Delsarte–Yudin bounds for 70 pure states on ℂP² with the logarithmic repulsion −ln r

N = 70 pure states of a system with 3 levels act as classical particles. Unit vectors x and y have the distance r = √(1 − |⟨x,y⟩|²). The energy E sums −ln r over all 2415 pairs, and E₀ is its minimum.

Bounds are rounded outwards (lower ones down, upper ones up). Gaps come from the printed bounds, and shares of the gap are rounded so that they add up.

With t = |⟨x,y⟩|², a pair has f(t) = −½ ln(1 − t). The zonal polynomials of ℂP² are P₁ = (3t − 1)/2, P₂ = (10t² − 8t + 1)/3, P₃ = (35t³ − 45t² + 15t − 1)/4, P₄ = (126t⁴ − 224t³ + 126t² − 24t + 1)/5, P₅ = (462t⁵ − 1050t⁴ + 840t³ − 280t² + 35t − 1)/6, … By the addition theorem, each structure factor S_k = 1 + (1/35) Σ_pairs P_k(t) is a sum of squares. For h = Σ c_k P_k,
E = 2450 c₀ − 35 h(1) + Σ_pairs (f − h) + 35 Σ_(k≥1) c_k S_k,
so E₀ ≥ 2450 c₀ − 35 h(1) if h ≤ f and c₁, c₂, … ≥ 0.

Where should h touch f? The uniform moments are ⟨t^j⟩ = 1/3, 1/6, 1/10, 1/15, 1/21, 1/28, … If S₁ to S_m vanished, a particle's 69 partners would have Σ t^j = 70⟨t^j⟩ − 1 = 67/3, 32/3, 6, 11/3, 7/3, 3/2, … up to j = m. Rule m, the Gauss or Radau quadrature for these sums, puts w partners at each root t of a polynomial. As f's derivatives are nonnegative, its Hermite interpolant there is an h ≤ f. Each has c_k ≥ 0, and proves E₀ ≥ 35 Σ w f. The last column is the rule's own 1 + Σ w P_(m+1)(t), which no real configuration can make negative. All entries are calculated from the unrounded t and w.
m | polynomial | t (w) | f(t) | lower bound | S_(m+1)
1 | 207t − 67 | 0.324 (69) | 0.1955 | 472.2 | −11
2 | t(67t − 32) | 0 (22.24), 0.478 (46.76) | 0, 0.3247 | 531.3 | −7.9
3 | 305t² − 226t + 26 | 0.142 (41.58), 0.599 (27.42) | 0.07682, 0.4564 | 549.72 | −3.3
4 | t(26t² − 23t + 4) | 0 (9.92), 0.238 (38.84), 0.647 (20.25) | 0, 0.1358, 0.5203 | 553.324 | −0.99
5 | 119t³ − 117t² + 27t − 1 | 0.046 (16.95), 0.280 (33.54), 0.658 (18.51) | 0.02336, 0.1642, 0.5359 | 553.741 | 3.1
At m = 6, the rule has a root outside (0, 1). Rule 5 has S₇ = 2.4, S₈ = −1.8, S₉ = 1.7, S₁₀ = 1.3, S₁₁ = 1.0.

For an explicit h of degree 4, round the nodes to 0, 0.25, 0.25, 0.65, 0.65 (doubled where h is tangent). Calculated unrounded and shown to 6 decimals, f's divided differences are
order 0: 0, 0.143841, 0.143841, 0.524911, 0.524911
order 1: 0.575364, 0.666667, 0.952675, 1.428571
order 2: 0.36521, 0.715021, 1.189741
order 3: 0.538171, 1.1868
order 4: 0.997891
h = 0.575364t + 0.36521t(t − 0.25) + 0.538171t(t − 0.25)² + 0.997891t(t − 0.25)²(t − 0.65)
= 0.477158t + 0.482808t² − 0.609404t³ + 0.997891t⁴
= 0.245106 + 0.63596 P₁ + 0.294687 P₂ + 0.1331 P₃ + 0.039599 P₄.
Here f − h = t(t − 0.25)²(t − 0.65)² f⁽⁵⁾(ξ)/120 ≥ 0, h(1) = 1.348452 and E₀ ≥ 553.31.

Rule 5 violates S₈ ≥ 0. Linear programs go further, with h ≤ f proved in interval arithmetic.
degree | k > 5 held at S_k ≈ 0 | nearest shells t (w) with w ≥ 0.01, uncertified | lower bound | next S_k ≤ −0.002 (k ≤ 20) | seconds
8 | 8 | 0.104 (15.73), 0.298 (29.27), 0.659 (18.17) | 553.777 | S₉ = −0.43 | 0.03
9 | 8, 9 | 0.141 (15.53), 0.308 (26.31), 0.66 (18.05) | 553.785 | – | 0.04

The best of 1000 numerical descents has, numerically, 70 inequivalent sites, with t from 0.0001 to 0.734. Its verified energy gives 553.785 ≤ E₀ ≤ 554.097. Random positions average 603.75, so the correlation energy (the amount that the upper bound saves) is 49.65. Relative to the correlation energy, the gap is 165% at degree 1, 46% at 2, 8.8% at 3, 1.6% at 4, 0.72% at 5, 0.64% at 8 and 0.63% at 9.

Of the remaining gap of 0.312, Σ (f − h) supplies 34.1% (all shares are uncertified, and from unrounded values). Here the trial's pairs are assigned to the relaxed optimum's nearest shell in t:
r | partners, relaxed | partners, trial | share of gap
0.583 | 18.1 | 18.66 | 29.9%
0.832 | 26.3 | 24.17 | 3.8%
0.927 | 15.5 | 15.97 | 0.3%
0.993 | 9.11 | 10.2 | 0.1%
The S_k supply 65.9%. Forbidding P_k at degree 9 adds the last column to the relative gap. A 0 means zero within the solvers' tolerance.
k | c_k | relaxed S_k | trial S_k | share of gap | loss
1 | 0.643 | 0 | 4.8×10⁻⁷ | under 0.1% | 856%
2 | 0.311 | 0 | 7.4×10⁻⁵ | 0.2% | 137%
3 | 0.155 | 0 | 0.0013 | 2.3% | 39%
4 | 0.0624 | 0 | 0.011 | 7.5% | 6.7%
5 | 0.0149 | 0 | 0.26 | 43.7% | 0.63%
6 | 0 | 3.4 | 3.2 | 0% | 0
7 | 0 | 1.3 | 0.72 | 0% | 0
8 | 0.00133 | 0 | 0.53 | 7.9% | 0.088%
9 | 0.000661 | 0 | 0.57 | 4.3% | 0.017%

No slack term can exceed the gap, so a ground state has every r ≥ 0.2 (by interval bounds on the last f − h; the trial's least is 0.516) and S₁ ≤ 0.312/(35c₁) ≤ 0.014.